A Lovász matrix for seven Pauli strings on four qubits

Each site has a spin ½ with Pauli matrices X, Y, Z, and a string is a product of these. Enclose the lowest eigenvalue E₀ of
  (a) H = −2X₁ − 2Y₁Y₃ − 2Z₃X₄ + 2Y₃X₄ − 2X₃Z₄ − X₁X₂Z₃ + 2Z₁Z₂Y₄
  (b) H = X₁ + 2Y₁Y₃ + 2Z₃X₄ − 3Y₃X₄ + X₃Z₄ + X₁X₂Z₃ + Z₁Z₂Y₄

Bounds are rounded outwards (lower ones down, upper ones up). Percentages come from the rounded numbers as printed.

(a) These terms anticommute:
  X₁ with Y₁Y₃, Z₁Z₂Y₄
  Y₁Y₃ with Z₃X₄, X₃Z₄, Z₁Z₂Y₄
  Z₃X₄ with Y₃X₄, Z₁Z₂Y₄
  Y₃X₄ with X₁X₂Z₃, Z₁Z₂Y₄
  X₃Z₄ with X₁X₂Z₃, Z₁Z₂Y₄
On any set of mutually anticommuting strings P, Σ⟨P⟩² ≤ 1, because the operator Σ⟨P⟩P has the mean Σ⟨P⟩² and squares to that same number. These inequalities can be added with weights. The weighted sets
  3 × {X₃Z₄, X₁X₂Z₃}
  5 × {X₁, Y₁Y₃, Z₁Z₂Y₄}
  2 × {Y₁Y₃, X₃Z₄, Z₁Z₂Y₄}
  6 × {Z₃X₄, Y₃X₄, Z₁Z₂Y₄}
add up to 5⟨X₁⟩² + 7⟨Y₁Y₃⟩² + 6⟨Z₃X₄⟩² + 6⟨Y₃X₄⟩² + 5⟨X₃Z₄⟩² + 3⟨X₁X₂Z₃⟩² + 13⟨Z₁Z₂Y₄⟩² ≤ 16. By Cauchy–Schwarz, with each squared coupling divided by its coefficient in that sum,
  ⟨H⟩² ≤ 16·(4/5 + 4/7 + 4/6 + 4/6 + 4/5 + 1/3 + 4/13) = 90544/1365,
so E₀ ≥ −8.1445.

The strings Y₁Y₃, Z₃X₄, Y₃X₄, X₁X₂Z₃, X₃Z₄ form an odd cycle in which only neighbours anticommute, so such sets need not be optimal. Write H = Σ hₖPₖ, in the order of H's terms. For a real symmetric N ⪰ 0, the operator Σ NₖₗPₖPₗ is a sum of squares, and the entries of anticommuting pairs drop out of it. With Nₖₗ = −3hₖhₗ for commuting pairs, take N =
  [28, 10, −12, 12, −12, −6, −3]
  [10, 11, −7, 12, 2, −6, −3]
  [−12, −7, 20, −17, −12, −6, −4]
  [12, 12, −17, 21, 12, 0, 0]
  [−12, 2, −12, 12, 27, 10, 6]
  [−6, −6, −6, 0, 10, 11, 6]
  [−3, −3, −4, 0, 6, 6, 4]
It is positive semidefinite, since
  xᵀNx = (1/21)(12x₁ + 12x₂ − 17x₃ + 21x₄ + 12x₅)² + (1/4)(−3x₁ − 3x₂ − 4x₃ + 6x₅ + 6x₆ + 4x₇)² + (1/8)(−3x₁ − 3x₂ + 2x₅ + 4x₆)² + (1/2408)(−13x₁ + 43x₂ − 16x₃ + 22x₅)² + (1/35475)(−693x₁ + 275x₃ + 498x₅)² + (1/650)(52x₁ − 47x₅)² + (15/286)x₅².
All cross terms cancel in 3H² + Σ NₖₗPₖPₗ = 3·25 + 122. So H² ≤ 197/3 and E₀ ≥ −8.1035.

For an upper bound, start from the uniform mixture with X₁ = X₃Z₄ = 1, Y₃X₄ = −1. With c = cos θ and s = sin θ, U = exp(iθG/2) has U†PU = cP + i·sPG if P anticommutes with G. Apply U in turn for
  G = X₃, c₁ = 21/29, s₁ = 20/29
  G = Z₁Y₃, c₂ = 12/13, s₂ = −5/13
  G = Y₁Z₂Y₄, c₃ = 24/25, s₃ = −7/25
  G = X₁X₂Y₃Z₄, c₄ = 40/41, s₄ = 9/41
Only products of the fixed strings have nonzero means in the starting state, so ⟨X₁⟩ = c₂c₃ = 288/325, ⟨Y₁Y₃⟩ = −s₂c₄ = 200/533, ⟨Z₃X₄⟩ = s₁c₂c₃ = 1152/1885, ⟨Y₃X₄⟩ = −c₁c₃c₄ = −4032/5945, ⟨X₃Z₄⟩ = c₂c₃c₄ = 2304/2665, ⟨X₁X₂Z₃⟩ = c₂c₃s₄ = 2592/13325, ⟨Z₁Z₂Y₄⟩ = c₂s₃c₄ = −672/2665. This gives ⟨H⟩ = −2·(288/325) − 2·(200/533) − 2·(1152/1885) + 2·(−4032/5945) − 2·(2304/2665) − 2592/13325 + 2·(−672/2665) ≤ −7.5294.

Hence −8.1035 ≤ E₀ ≤ −7.5294, a gap of 7.6% of the trial energy's depth below the spectrum's mean (at 0). Numerically (uncertified) E₀ ≈ −7.6792, so the lower bound has 74% of the slack.

(b) The weighted sets
  1 × {Y₃X₄, X₁X₂Z₃}
  1 × {X₁, Y₁Y₃, Z₁Z₂Y₄}
  1 × {Y₁Y₃, X₃Z₄, Z₁Z₂Y₄}
  2 × {Z₃X₄, Y₃X₄, Z₁Z₂Y₄}
add up to ⟨X₁⟩² + 2⟨Y₁Y₃⟩² + 2⟨Z₃X₄⟩² + 3⟨Y₃X₄⟩² + ⟨X₃Z₄⟩² + ⟨X₁X₂Z₃⟩² + 4⟨Z₁Z₂Y₄⟩² ≤ 5. By Cauchy–Schwarz,
  ⟨H⟩² ≤ 5·(1 + 4/2 + 4/2 + 9/3 + 1 + 1 + 1/4) = 205/4,
so E₀ ≥ −√205/2 ≥ −7.1590.

With Nₖₗ = −4hₖhₗ for commuting pairs, take N =
  [17, 10, −8, 12, −4, −4, 2]
  [10, 21, −6, 24, 7, −8, 3]
  [−8, −6, 17, −12, −8, −8, 3]
  [12, 24, −12, 30, 12, −5, 2]
  [−4, 7, −8, 12, 15, 5, −2]
  [−4, −8, −8, −5, 5, 12, −4]
  [2, 3, 3, 2, −2, −4, 2]
It is positive semidefinite, since
  xᵀNx = (1/2)(2x₁ + 3x₂ + 3x₃ + 2x₄ − 2x₅ − 4x₆ + 2x₇)² + (1/4)(−2x₂ − 2x₃ − x₄ + x₅ + 4x₆)² + (1/15)(15x₁ + 7x₂ − 11x₃ + 10x₄ − 2x₅)² + (1/3090)(−191x₂ + 103x₃ − 245x₄ − 179x₅)² + (1/4532)(44x₂ + 71x₄ + 38x₅)² + (1/1056)(24x₄ + 35x₅)² + (61/96)x₅².
All cross terms cancel in 4H² + Σ NₖₗPₖPₗ = 4·21 + 114. So H² ≤ 99/2 and E₀ ≥ −3√22/2 ≥ −7.0357.

For an upper bound, take these blocks side by side (unnormalized, with Z = 1 on ↑):
  7|↑↑↑⟩ + (−4 + 3i)|↑↑↓⟩ + (−2 − i)|↑↓↑⟩ + (−2 + 5i)|↑↓↓⟩ + (−4 + 2i)|↓↑↑⟩ + (4 − 6i)|↓↑↓⟩ + (6 + i)|↓↓↑⟩ − 2i|↓↓↓⟩ on sites 1, 3 and 4, with ⟨X₁⟩ = −10/13, ⟨X₁Z₃⟩ = −6/17, ⟨Y₁Y₃⟩ = −8/13, ⟨Z₁Y₄⟩ = 10/221, ⟨X₃Z₄⟩ = −142/221, ⟨Y₃X₄⟩ = 186/221, ⟨Z₃X₄⟩ = −106/221
  |↑⟩ + |↓⟩ on site 2, with ⟨X₂⟩ = 1, ⟨Z₂⟩ = 0
A term's mean is the product of its parts' means in the blocks. This gives ⟨H⟩ = −10/13 + 2·(−8/13) + 2·(−106/221) − 3·(186/221) − 142/221 − 6/17 = −1432/221 ≤ −6.4796.

Hence −7.0357 ≤ E₀ ≤ −6.4796, a gap of 8.6% of the trial energy's depth below the spectrum's mean (at 0). Numerically E₀ ≈ −6.5961, so the lower bound has 79% of the slack.